Weighted clusters for the transverse-field Ising ferromagnet on the simple cubic lattice with third-neighbour bonds, J = (−1, −0.5), h = 10

Spins 1/2 with Pauli matrices X, Y, Z sit on the infinite simple cubic lattice with third-neighbour bonds. Its 3D cell has one site (A), and A(1,0,0) is A shifted by (1,0,0) cells. Each cell's seven bonds form two symmetry classes:
class 1, J₁ = −1: A–A(1,0,0), A–A(0,1,0), A–A(0,0,1) (first neighbours, making a connected net)
class 2, J₂ = −0.5: A–A(1,1,1), A–A(1,1,−1), A–A(1,−1,1), A–A(1,−1,−1) (third neighbours, making separate nets)
H = Σ J ZᵢZⱼ − h Σ Xᵢ counts each bond once, with h = 10. Bound the ground-state energy per site, e.

Bounds are rounded outwards (lower ones down, upper ones up). Unless stated otherwise, gaps and percentages come from the printed numbers.

Let z₁, z₂ be the means of ⟨ZZ⟩ over each class and x that of ⟨X⟩ over the sites. Then e = −3z₁ − 2z₂ − 10x. A site's X term anticommutes with its half of its bonds, of norm 5. Their squares add, so e ≥ −√(10² + 5²) ≥ −11.1804.

Any state bounds e from above. These repeat a unit along the given cell vectors, perhaps with commuting or disjoint gates on top, so that interval arithmetic can evaluate them on the infinite lattice.
optimized unit | repeated by | e ≤
one unentangled spin | (1,0,0) (0,1,0) (0,0,1) | −10 + 10⁻⁶
one spin with 7 commuting gates exp(−iθSᶻSᶻ), one a bond, in local axes | (1,0,0) (0,1,0) (0,0,1) | −10.0986
one 16-site cluster | (2,−2,0) (1,1,2) (1,1,−2) | −10.0498
one 16-site cluster joined by four 4-site gates | (2,−1,2) (1,2,0) (1,−1,−2) | −10.0722

For Anderson's cluster bound, spread one cell's total couplings, −3 for z₁, −2 for z₂ and −10 for x, over the matching terms in a cluster, to make an operator W. Averaged over its symmetry copies, ⟨W⟩ = e in the ground state, so e ≥ λ for its lowest eigenvalue λ. The weights can be tuned, and other terms added with weights that cancel over equivalent places, since neither changes that average. These are six of 47 clusters tried with tuned weights, each the best trade-off of bound and simplicity in its size range, except IV, picked as a weaker contrast:
I, a class-2 bond with three of its 26 neighbours: A, A(1,1,1), A(0,1,1), A(0,1,0), A(0,0,1)
II, a square with three of its 41 neighbours: A, A(1,0,0), A(0,1,1), A(−1,0,0), A(−1,1,1), A(0,1,0), A(0,0,1)
III, a square with four of its 41 neighbours: A, A(1,0,0), A(0,1,1), A(−1,0,0), A(0,1,0), A(0,0,1), A(1,1,1), A(−1,1,1)
IV, a class-2 bond with six of its 26 neighbours: A, A(1,1,1), A(1,0,0), A(0,1,0), A(0,0,1), A(1,1,0), A(1,0,1), A(0,1,1)
V, a square with seven of its 41 neighbours: A, A(1,0,0), A(0,1,1), A(−1,0,0), A(0,−1,−1), A(0,1,0), A(0,0,1), A(0,−1,0), A(0,0,−1), A(1,1,1), A(−1,1,1)
VI, a square with nine of its 41 neighbours: A, A(1,0,0), A(0,1,1), A(−1,0,0), A(0,−1,−1), A(0,1,0), A(0,0,1), A(0,1,−1), A(0,−1,1), A(0,−1,0), A(0,0,−1), A(1,1,1), A(−1,1,1)

The table has certified lower bounds on e, with the number of free weights in brackets. The gap is from a row's best bound to the best trial state's energy, relative to that energy's magnitude, 10.0986.
cluster | sites | bonds by class | equal weights | tuned weights | added pair terms | added three-site terms | gap | seconds
I | 5 | 5+1 | −10.7510 | −10.5546 (5) | −10.5073 (15) | −10.5068 (43) | 4.0% | 0.1
II | 7 | 7+3 | −10.5420 | −10.3931 (11) | −10.3609 (38) | −10.3602 (154) | 2.6% | 2
III | 8 | 8+4 | −10.5209 | −10.3494 (3) | −10.3224 (14) | −10.3222 (47) | 2.2% | 2
IV | 8 | 12+4 | −10.4160 | none free | none free | none free | 3.1% | 0.1
V | 11 | 12+6 | −10.4766 | −10.2888 (13) | −10.2549 (63) | not run | 1.5% | 24
VI | 13 | 16+10 | −10.3859 | −10.2671 (17) | −10.2322 (94)* | not run | 1.3% | 53
A * marks a search that stopped early. On VI, tuned weights close 41% of the gap from −10.3859 and added pair terms 12%. The 7 sites of II beat the 8 of IV by 0.0558.

Number the sites of V from 1 to 11. Each row's terms share its weight evenly.
for | terms | equal weight | mean in a ground state of that W | tuned weight
z₁ | 1–2, 1–4 | −0.5 | 0.261 | −1.1
z₁ | 1–6, 1–7 | −0.5 | 0.211 | −0.9
z₁ | 1–8, 1–9 | −0.5 | 0.196 | −0.9
z₁ | 3–6, 3–7 | −0.5 | 0.207 | 0
z₁ | 3–10, 3–11 | −0.5 | 0.221 | −0.1
z₁ | 5–8, 5–9 | −0.5 | 0.186 | 0
z₂ | 1–10, 1–11 | −2/3 | 0.255 | −1.7
z₂ | 2–3, 3–4 | −2/3 | 0.278 | −0.2
z₂ | 2–5, 4–5 | −2/3 | 0.255 | −0.1
x | 1 | −10/11 | 0.849 | −6.4
x | 2, 4 | −20/11 | 0.918 | −1.2
x | 3 | −10/11 | 0.876 | −0.3
x | 5 | −10/11 | 0.917 | 0
x | 6, 7 | −20/11 | 0.963 | −0.5
x | 8, 9 | −20/11 | 0.967 | −0.4
x | 10, 11 | −20/11 | 0.951 | −1.2
Equal weights let x be 0.849 on site 1 but 0.967 on the equivalent site 8. Tuning gives these two terms the weights −6.4 and −0.20, and both means become 0.949 in a mixture of the tuned W's lowest states. With these rounded weights, interval Cholesky factorization proves W ≥ −10.2909, so e ≥ −10.2909. The table's −10.2888 comes from a separate certificate, with the weights tuned to seven decimals.

That optimum still tells apart operators that the lattice makes equivalent. Added terms equalize the sets (a) and (b) in turn, each the best of up to four tried, using ten of the 50 further free weights.
set | added terms | mean just before its turn | weight
(a) | Y₁Y₃ | −0.003 | 0.27
(a) | Y₁Y₅ | −0.003 | 0.28
(a) | Y₄Y₆, Y₄Y₇, Y₂Y₆, Y₂Y₇ | −0.046 | −0.1
(a) | Y₄Y₈, Y₄Y₉, Y₂Y₈, Y₂Y₉ | −0.047 | −0.06
(a) | Y₂Y₁₀, Y₄Y₁₁ | −0.049 | −0.03
(a) | Y₆Y₇ | −0.073 | −0.05
(a) | Y₇Y₈, Y₆Y₉ | −0.079 | −0.09
(a) | Y₆Y₁₀, Y₇Y₁₀, Y₆Y₁₁, Y₇Y₁₁ | −0.062 | −0.19
(a) | Y₈Y₉ | −0.086 | −0.03
(b) | Y₂Y₄ | −0.054 | 0.05
(b) | Y₆Y₈, Y₇Y₉ | −0.131 | −0.06
(b) | Y₁₀Y₁₁ | −0.087 | 0.01
The 16 earlier weights are now −1.07, −1.01, −0.88, 0.02, −0.05, −0.01, −1.71, −0.14, −0.15, −6.88, −1.09, −0.14, −0.14, −0.26, −0.35, −1.14. With this rounding, W ≥ −10.2698, so e ≥ −10.2698, a gain of 0.0211. With unrounded weights, the two steps bring 89% and 11% of the gain. The table's −10.2549 comes from a separate certificate, with all 63 free weights tuned to seven decimals.

The best lower bound is the table's entry for VI with added pair terms, whose certificate isn't printed. So −10.2322 ≤ e ≤ −10.0986, which is 0.0986 to 0.2322 below the unentangled state's −10. Quantum Monte Carlo on 1000 sites at temperature 1/10 gives an uncertified −10.1018 ± 0.0036, 98% of the way from the lower bound to the upper.
uncertified mean | optimum of cluster VI | best trial state | difference × coefficient in e
z₁ | 0.1321 | 0.0487 | 0.2502
z₂ | 0.1431 | 0.0243 | 0.2376
x | 0.9549 | 0.9904 | −0.3550
The last column adds up to 0.1328, which differs from cluster VI's gap of 0.1336 as its optimum's means are only approximate.

Retuning cluster V, without added terms, at other values of h gives these bounds, beside its uncertified means:
h | e ≥ | z₁ | z₂ | x
4 | −5.8101 | 0.83 | 0.83 | 0.41
6 | −6.8736 | 0.57 | 0.59 | 0.66
8 | −8.4462 | 0.27 | 0.30 | 0.88
12 | −12.2145 | 0.09 | 0.13 | 0.97
14 | −14.1711 | 0.07 | 0.10 | 0.98
18 | −18.1223 | 0.04 | 0.07 | 0.99
Used as a trial state at another h, the original ground state has energy e + (−x)(h − 10), which can't be below that row's bound. Since e ≤ −10.0986, h = 8 gives x ≥ (−8.4462 + 10.0986)/2 ≥ 0.826.